Pairing of 21 active electrons in levels of a periodic 3×3×3 tight-binding lattice: quasi-spin bounds

The model keeps four levels at ε = 0, 3, 6, 9 (in model units), with room for 1, 6, 12, 8 time-reversed pairs. Of the 21 electrons, one in level 3 stays unpaired (seniority 1), and its fixed energy 6 is left out. With p_j pairs in level j, and S₊ = Σ S_j₊ creating a pair in any state,
H = 6 p₂ + 12 p₃ + 18 p₄ − G S₊S₋, G = 0.6.
Bound the lowest energy E in this sector.

Bounds are rounded outwards (lower ones down, upper ones up), and the terms that go into them to the safe side. Gaps come from the printed numbers, unless stated otherwise.

Blocking leaves Ω = 1, 6, 11, 8 places for 10 pairs. The levels are quasi-spins 1/2, 3, 11/2, 4, with S_j₊S_j₋ = p_j(Ω_j − p_j + 1). The Fermi sea p = (1, 6, 3, 0) gives E ≤ 72 − 0.6·(1·1 + 6·1 + 3·9) = 51.6. The total quasi-spin is ≤ 13, so its Casimir gives S₊S₋ ≤ 10·17 = 170 and E ≥ 72 − 0.6·170 = −30. The state φ that attains 170 fills each level to 5/13, and has energy (5/13)·312 − 102 ≤ 18.0.

Schur complement. The state φ draws 10 of 26 places without replacement, so its energy variance is (10·16/25)·[4392/26 − (312/26)²] ≤ 159.51. Orthogonal to φ the quasi-spin is ≤ 12, so S₊S₋ ≤ 9·16 and H ≥ 72 − 0.6·144 = −14.4. The lower root of (18 − E)(−14.4 − E) = 159.51 gives E ≥ −18.8.

Pair vibrations (RPA). Close the lowest two levels, with seven pairs and energy 36. Let b = S_j₋/√Ω_j above and S_j₊/√Ω_j below. Then b†b is at most the number of excitations and [b, b†] ≤ 1, so Bogoliubov's sum of squares for true bosons, if stable, still bounds H from below. Give the bosons the coupling 0.14, and bound the other 0.46 of G by the Casimir. The modes solve
1/z + 6/(z − 6) + 11/(12 − z) + 8/(18 − z) = 1/0.14.
At z = 9.48 the left side is at most 0.106 + 1.725 + 4.366 + 0.939 < 1/0.14, so this chemical potential is stable, and the roots below that are ≤ 0.15 and 7.61. Their shifts from the closed levels give the zero-point energy, and the three extra pairs count at the chemical potential, so E ≥ 36 + 3·9.48 − (0.15 − 0) − (7.61 − 6) − 0.46·170 ≥ −15.6.

Two-level pieces. Write H as a sum of three pieces, each with one step of the spectrum and a share of G, so that E is at least the sum of their minima. With q pairs above level k, a piece is tridiagonal in q, for two quasi-spins that Perron–Frobenius makes maximal.
k | piece | quasi-spins | q | lowest ≥
1 | 6 q − 0.006 S₊S₋ | 1/2, 25/2 | 9 to 10 | 53.07
2 | 6 q − 0.318 S₊S₋ | 7/2, 19/2 | 3 to 10 | −16.00
3 | 6 q − 0.276 S₊S₋ | 9, 4 | 0 to 8 | −34.53
Piece 1 has diagonal (53.076, 59.04) and off-diagonal −0.006·(√160). Shifted by −53.07, its pivots are 0.00600, 5.0 > 0.
Piece 2 has diagonal (−0.444, −0.168, 1.38, 4.2, 8.292, 13.656, 20.292, 28.2) and off-diagonal −0.318·(√448, 30, √1260, √1456, √1440, √1188, √700). Shifted by 16.00, its pivots are 15.6, 12.9, 10.3, 7.87, 5.59, 3.60, 2.91, 20 > 0.
Summing all three, E ≥ 2.5.

Barta. No off-diagonal element of H is positive, so E is at least the least local energy Hψ/ψ of any ψ > 0. With the amplitude Π x_j^p_j on each placement of the 10 pairs, Hψ/ψ = Σ 2ε_j p_j − G[10 + (Σ p_j/x_j)(Σ (Ω_j − p_j) x_j)]. For x = 1, 0.733, 0.476, 0.35, the five lowest of the 101 fillings p and the highest are
(1, 6, 3, 0): 72 − 0.6·(10 + 15.4881·6.608) ≥ 4.59
(1, 0, 9, 0): 108 − 0.6·(10 + 19.9076·8.15) ≥ 4.65
(0, 0, 10, 0): 120 − 0.6·(10 + 21.009·8.674) ≥ 4.66
(0, 0, 2, 8): 168 − 0.6·(10 + 27.059·9.682) ≥ 4.80
(0, 0, 9, 1): 126 − 0.6·(10 + 21.765·8.8) ≥ 5.08
(0, 5, 0, 5): 120 − 0.6·(10 + 21.107·8.019) ≥ 12.44
So E ≥ 4.59.

The projected BCS state (S₁₊ + 0.68 S₂₊ + 0.45 S₃₊ + 0.31 S₄₊)¹⁰|blocked⟩/10! has a squared norm of about 2.94, the t¹⁰ coefficient of (1 + t) (1 + 0.4624 t)⁶ (1 + 0.2025 t)¹¹ (1 + 0.0961 t)⁸. It has ⟨p⟩ ≈ 0.756, 3.49, 4.06, 1.70 and, from unrounded values, Σ 2ε_j⟨p_j⟩ ≤ 100.2112 and ⟨S₊S₋⟩ ≥ 153.8986, so E ≤ 100.2112 − 0.6·153.8986 ≤ 7.873. Barta's least and greatest local energies Hψ/ψ for a converged ψ > 0 (101 components, 20 ms) give 7.863 ≤ E ≤ 7.864, with ⟨p⟩ ≈ 0.754, 3.49, 4.06, 1.70. That upper bound is a gain of 43.736 on the sea, of which this projected state misses 0.021%.

The column G = 0.6 gives the gap from each lower bound above to 7.864, as a share of that gain. The other two use their own gains, and retuned, unrounded bounds.
method | G = 0.15 | G = 0.6 | G = 2.4 | time
Casimir | 775% | 87% | 16% | <1 ms
Schur | 752% | 61% | 1.7% | <1 ms
bosons | 151% | 54% | 11% | 70 ms
two-level pieces | 169% | 12% | 0.68% | 40 ms
Barta | 104% | 7.5% | 0.35% | 30 ms